Bose–Hubbard model on the triangular lattice at filling 3

Each site of the infinite triangular lattice holds any number of bosons, n = b†b. A site has 6 neighbours.
H = −Σ_⟨ij⟩ K_ij + Σ u_i, with K_ij = b_i†b_j + h.c. and u = 15n(n − 1).
Bound e, the lowest energy per site at mean density ⟨n⟩ = 3.

Bounds and percentage ranges are rounded outwards (lower ends down, upper ends up). Gaps and other percentages come from the printed numbers.

Anderson's bound writes H as a sum of overlapping cluster Hamiltonians h, each at least its lowest level. A chemical potential handles the density: replacing u by v = u − 63n shifts e by −189. Each h conserves N = Σ n, so small N can be diagonalized (levels at or near the minimum are rounded down, to certified floors). For the tail of large N, h is bounded by a sum of one-site floors, since ±K_ij ≤ n_i + n_j.
A bond has h = −K₁₂ + (1/6)(v₁ + v₂). On |3, 3⟩, |4, 2⟩, |5, 1⟩, |6, 0⟩ (symmetrized) it is [−33, −2√6, 0, 0; −2√6, −28, −√10, 0; 0, −√10, −13, −√6; 0, 0, −√6, 12]. For N = 0…6 the lowest levels are 0, −11.5, −21.702, −28.745, −33.811, −36.095, −36.1221. For whole n the floor is 2.5n² − 14n ≥ 3n − 28.5 on each end, so h ≥ 3N − 57, which is at least −36 from N = 7 on. So e ≥ 189 + 3 × (−36.1221) ≥ 80.633.

For the star of bonds around a site, let h be 0.58u − 41.3n at the centre, plus the mean of 0.42u − 28.8n − 3K over its 6 neighbours. For N = 0…24 the lowest levels are 0, −41.341, −65.356, −73.222, −79.026, −84.466, −89.639, −94.566, −99.228, −103.548, −107.354, −110.774, −113.876, −116.679, −119.174, −121.319, −123.059, −124.427, −125.46, −126.172, −126.559, −126.5999, −126.27, −125.578, −124.545, and none is below −123.181 from there to N = 28. For whole n the floor is 8.7n² − 53n ≥ 3n − 89.7 on the centre and 1.05n² − 6.35n ≥ 3n − 20.6 on each of 6 tips, so h ≥ 3N − 213.3, which is at least −126.3 from N = 29 on. The stars add up to H with u replaced by u − 70.1n, so e ≥ 210.3 − 126.5999 ≥ 83.700.

Trial states bound e from above. The best Gutzwiller product of one-site states that was found has probabilities P(0), P(1), … ≈ <0.001, 0.005, 0.187, 0.620, 0.179, 0.009, <0.001, … with |⟨b⟩| = 1.39. From its unrounded amplitudes, on-site energy 96.397 and hopping −11.67 give e ≤ 84.727. Products of clusters of 2 sites, holding 1/6 of the bonds, give 84.678. Those of 3 sites, holding 1/3 of the bonds, give 84.618. Those of 4 sites, holding 5/12 of the bonds, give 84.585.

In the table, a cluster's bonds first have equal weights within a class, each with its share of its ends. Then each u, n and bond gets its own weight. The chemical potential is optimized for every entry. Sectors up to the listed N are certified one by one, on symmetric states, which hold the lowest level by Perron–Frobenius. Gaps from the reweighted bounds to 84.585 are relative to T = 11.7, the size of the hopping energy in the cluster product.
clusters | sites | N ≤ | states in the largest sector | e ≥ (equal) | e ≥ (reweighted) | gap | seconds
bonds | 2 | 24 | 13 | 80.633 | 80.633 | 34% | 0.1
triangles | 3 | 12 | 19 | 82.166 | 82.166 | 21% | 0.07
two triangles on one bond | 4 | 16 | 285 | 82.811 | 82.864 | 15% | 0.7
stars | 7 | 33 | 13176 | 83.661 | 83.701 | 7.6% | 14

Once averaged over the lattice's symmetries, a state has the same ⟨n⟩, ⟨u⟩ and ⟨K⟩ throughout each class, and reweighting exploits that. The optimum of the equally weighted stars has these uncertified averages:
part | averages | its best share of the class's u or K
α: 1 site of degree 6 | ⟨n⟩ = 3.00, ⟨u⟩ = 96.37 | 0.58
β: 6 sites of degree 1 | ⟨n⟩ = 3.00, ⟨u⟩ = 95.36 | 0.42
6 bonds α–β | ⟨K⟩ = 4.07 | 1.00
After reweighting, ⟨u⟩ = 95.92 on sites and ⟨K⟩ = 4.07 on bonds. Leaving the weights of n or of u unoptimized gives 83.669 or 83.661. With all weights free, also making equivalent sites agree on every P(n) up to n = 6 adds nothing visible. At the reweighted optimum (83.701) the 7-site cluster has N = 21, and P(n) ≈ <0.001, 0.005, 0.175, 0.643, 0.170, 0.007, <0.001, … on a site of degree 6, against <0.001, 0.006, 0.185, 0.623, 0.177, 0.009, <0.001, … in the cluster product. Thus 83.701 ≤ e ≤ 84.585, and the Gutzwiller bound is too high by 1.2% to 8.8% of T.

With the hopping scaled by s, using reweighted two triangles on one bond:
s | e ≥ | Gutzwiller e ≤ | its largest |⟨b⟩|
1/4 | 89.621 | 90.000 | 0
1/2 | 88.221 | 89.517 | 1.00
3/4 | 85.836 | 87.449 | 1.29
5/4 | 79.572 | 81.672 | 1.45
3/2 | 76.083 | 78.404 | 1.49
2 | 68.729 | 71.447 | 1.55
As e is concave in s, the true hopping energy at s = 1 is at least (68.729 − 84.585)/1 = −15.856 and at most (84.585 − 88.221)/0.5 = −7.272.